The saturation field of the extended Hubbard model of poly(m-phenylene ketone)

An infinite chain of C7H4O units is modelled by one π orbital on each of the sites A, B, C, D, E, F, G (carbon); L (carbonyl oxygen). Each cell's bonds, with the far end's cell offset in brackets, are of five types:
  α: G–L, with t = 2.6
  β: A–B, B–C, with t = 2.4
  γ: A–F, C–D, with t = 2.4
  δ: D–E, E–F, with t = 2.4
  ζ: C–G, G–A(1), with t = 2.2
Coordination numbers are 3 for A, C and G, 2 for B, D, E and F, and 1 for L.

  H = Σ_bonds [−t T_ij + V q_i q_j] + Σ_sites [(U/2) q_i² + ε q_i],

with T_ij = Σ_σ (c†_iσ c_jσ + h.c.) and q_i = n_i − 1. Here V = 1.5 and U = 6; ε = 0 on A, B, C, D, E, F and G; ε = −2.4 on L. Energies are in eV. There is n = 1 electron per site. A field adds −ω times the total Sᶻ. What is the least ω = ω_c at which the state with all spins up is a ground state?

Bounds are rounded outwards (lower ones down, upper ones up), and Lanczos's values of Δ up. Percentages come from the printed bounds.

A lower bound on ω_c. The polarized state cannot hop, and is an eigenstate of H with energy 0 per site. If one flipped spin changes H by Δ, a dilute gas of them wins for ω < −Δ. Apply −3 S⁻_A + 2 S⁻_B − 3 S⁻_C + S⁻_D − S⁻_E + S⁻_F + 3 S⁻_G − S⁻_L, summed over the cells R with phase exp(ikR) at k = 0. Lanczos's recursion from this state has the diagonal elements 0, 4.5, ≈5.9268, ≈6.0566, ≈5.9096 and squared couplings 48752/875, ≈35.632, ≈40.554, ≈26.636. Numbers marked ≈ are rounded from exact fractions, which the later steps use. Two vectors give Δ = 2.25 − √(5.0625 + 48752/875) ≤ −5.5460, and further ones −6.6748, −7.0339 and −7.1179.
A larger basis has every configuration, up to translation, that H reaches in a few steps from a flip within one site. With 144 of them, the lowest Δ is about −7.155 at k = 0, −7.141 at π/6, −7.100 at π/3, −7.031 at π/2, −6.937 at 2π/3, −6.820 at 5π/6 and −6.714 at π. At k = 0 the proved bounds are:
steps | configurations | ω_c is at least
1 | 26 | 5.5901
2 | 52 | 6.7038
3 | 82 | 7.0573
4 | 112 | 7.1300
6 | 176 | 7.1612
9 | 272 | 7.1636
Going on to 368 configurations adds nothing at this precision.
The flip can also fall apart. A hole at k = 0 changes H by at most −2.6485, and a distant down electron at k = 0 by at most −2.8823, so ω_c ≥ 5.5308, which is no better.

An upper bound. Spread the terms of one cell of H − ωSᶻ − μ Σ q_i over equivalent places in a cluster operator h, or in several (I, II, …). The whole is then a positive sum of symmetric copies of these, so if all spins up is lowest in each, it is an exact ground state. The table has the least ω for which this was proved, with each type of term's total shared equally and with the shares optimized. In equal sharing, each of several clusters counts once for every symmetric copy that it has per cell. The equivalent sites are A ~ C and D ~ F. Sites are named by position, so B1 is site B of cell 1.
row | sites | bonds | equal weights | optimized | excess over 7.1636 | seconds
(a) | A0 B0 F0; C0 G0 L0; D0 E0 F0 | 1β 1γ; 1α 1ζ; 2δ | 11.571 | 9.383 | 31% | 0.3
(b) | A0 E0 F0; C0 G0 L0; A0 B0 C0 | 1γ 1δ; 1α 1ζ; 2β | 10.435 | 9.151 | 28% | 0.4
(c) | A0 B0 E0 F0; C0 D0 G0 L0 | 1β 1γ 1δ; 1α 1γ 1ζ | 9.657 | 9.077 | 27% | 0.6
(d) | B0 C0 D0 G0; A0 D0 E0 F0; C0 G0 L0 A1 | 1β 1γ 1ζ; 1γ 2δ; 1α 2ζ | 13.264 | 8.294 | 16% | 1
(e) | B0 C0 D0 G0 L0; A0 B0 D0 E0 F0 | 1α 1β 1γ 1ζ; 1β 1γ 2δ | 10.475 | 8.264 | 15% | 2
(f) | B0 C0 D0 E0 G0; B0 C0 D0 G0 L0 | 1β 1γ 1δ 1ζ; 1α 1β 1γ 1ζ | 9.270 | 8.252 | 15% | 1
(g) | B0 C0 D0 E0 G0 L0 | 1α 1β 1γ 1δ 1ζ | 8.184 | 8.184 | 14% | 0.8
(h) | B0 C0 D0 E0 F0 G0 L0 | 1α 1β 1γ 2δ 1ζ | 9.018 | 8.097 | 13% | 5
(i) | B0 C0 D0 E0 G0 L0 A1 | 1α 1β 1γ 1δ 2ζ | 10.799 | 7.782 | 8.6% | 4

Row (i) is best, and equal weights reach only 8.184. Result: 7.1636 ≤ ω_c ≤ 7.782 eV. So no larger complex can lie more than 0.6184 per flip below the best of the trial states. The upper bound comes from row (i), by a separate certificate that is not shown.